Shooting with a truncated series for a Coulomb-plus-quadratic potential in two dimensions

(a) A particle in two dimensions has H = −∇² + V with V = r² − 10/r (ħ²/2m = 1). E₀ is its lowest energy. Enclose E₀ with a few terms of a Taylor series.
(b) E₀ is its lowest energy with angular momentum ℓ = 1. The rest is as in (a).
(c) E₀ is its lowest energy with angular momentum ℓ = 3. The rest is as in (a).

Bounds are rounded outwards (lower ones down, upper ones up). Gaps and percentages come from the rounded numbers as printed.

(a) The ground state has no node, so work among radial states. Here ∇²ψ = ψ″ + ψ′/r, with weight r.

Solve (H − E)Pφ = 0 by a series P = Σcₙrⁿ with c₀ = 1, and cut it off, leaving (H − E)Pφ = Rφ. If P > 0 and R ≥ 0, Barta's inequality gives E₀ ≥ E. If R ≤ 0 up to a first zero of P, then Pφ cut off there is a trial state, and E₀ ≤ E.

With E = −100 and φ = e^(−10r), n²cₙ = (20n − 20)cₙ₋₁ + cₙ₋₄. So c₁ = 0 and c₂ = 0/4 = 0. Stopping there,
  P = 1 > 0
  R = r² ≥ 0
so E₀ ≥ −100.

With E = −999/10 and φ = e^(−10r), n²cₙ = (20n − 20)cₙ₋₁ − (1/10)cₙ₋₂ + cₙ₋₄. So c₁ = 0, c₂ = (−1/10)/4 = −1/40 and c₃ = (−1)/9 = −1/9. Stopping there,
  P(3) = 1 − 9/40 − 3 < 0
  −R = r⁵/9 + r⁴/40 − r³/90 + 6797r²/1200 = (1/9)r³(r + 9/80)² + r²(6797/1200 − 721r/57600) ≥ 0 up to r = 3
so E₀ ≤ −999/10 = −99.9.

So −100.000 ≤ E₀ ≤ −99.900, a gap of 0.10% of the kinetic energy (100). Numerically (uncertified) E₀ ≈ −99.9850. On the same scale the lower bound misses it by 0.015%, and the upper by 0.085%.

(b) Writing ψ = re^(iθ)f(r) makes f a radial function in 4 dimensions, with ∇²f = f″ + 3f′/r and weight r³.

With E = −11 and φ = e^(−4r), n(n + 2)cₙ = (8n − 6)cₙ₋₁ − 5cₙ₋₂ + cₙ₋₄. So c₁ = 2/3 and c₂ = (20/3 − 5)/8 = 5/24. Stopping there,
  P = 5r²/24 + 2r/3 + 1 > 0
  R = 5r⁴/24 + 2r³/3 − r²/24 + 5r/12 = (1/960)r(r − 20)² + 5r⁴/24 + 213r³/320 ≥ 0
so E₀ ≥ −11.

With E = −32/3 and φ = e^(−7r/2), n(n + 2)cₙ = (7n − 13/2)cₙ₋₁ − (19/12)cₙ₋₂ + cₙ₋₄. So c₁ = (1/2)/3 = 1/6, c₂ = (5/4 − 19/12)/8 = −1/24 and c₃ = (−29/48 − 19/72)/15 = −25/432. Stopping there,
  P(4) = 1 + 2/3 − 2/3 − 100/27 < 0
  −R = 25r⁵/432 + r⁴/24 − 1339r³/5184 + 77r²/432 = r²(r − 1)²(25r/432 + 17/108) + r²(1/48 − 7r/5184) ≥ 0 up to r = 4
so E₀ ≤ −32/3 < −10.666.

So −11.000 ≤ E₀ ≤ −10.666, a gap of 2.8% of the kinetic energy (11.9). Numerically (uncertified) E₀ ≈ −10.6850. On the same scale the lower bound misses it by 2.6%, and the upper by 0.16%.

(c) Writing ψ = r³e^(3iθ)f(r) makes f a radial function in 8 dimensions, with ∇²f = f″ + 7f′/r and weight r⁷.

With E = 1 and φ = e^(−3r), n(n + 6)cₙ = (6n + 5)cₙ₋₁ − 10cₙ₋₂ + cₙ₋₄. So c₁ = 11/7 and c₂ = (187/7 − 10)/16 = 117/112. Stopping there,
  P = 117r²/112 + 11r/7 + 1 > 0
  R = 117r⁴/112 + 11r³/7 − 529r²/56 + 133r/16 = r(r − 3/2)²(117r/112 + 303/112) + 2r(r − 1)² + 143r²/448 + 101r/448 ≥ 0
so E₀ ≥ 1.

With E = 3 and φ = e^(−3r), n(n + 6)cₙ = (6n + 5)cₙ₋₁ − 12cₙ₋₂ + cₙ₋₄. So c₁ = 11/7, c₂ = (187/7 − 12)/16 = 103/112, c₃ = (2369/112 − 132/7)/27 = 257/3024 and c₄ = (7453/3024 − 309/28 + 1)/40 = −4579/24192. Stopping there,
  P(4) = 1 + 44/7 + 103/7 + 1028/189 − 9158/189 < 0
  −R = 4579r⁶/24192 − 257r⁵/3024 − 919r⁴/288 + 146921r³/24192 = r³(r − 3)²(4579r/24192 + 613/12096) + r³(r − 7/3)² + 205r⁴/2688 + 4175r³/24192 ≥ 0 up to r = 4
so E₀ ≤ 3.

So 1.00 ≤ E₀ ≤ 3.00, a gap of 32% of the kinetic energy (6.16). Numerically (uncertified) E₀ ≈ 1.789. On the same scale the lower bound misses it by 13%, and the upper by 20%.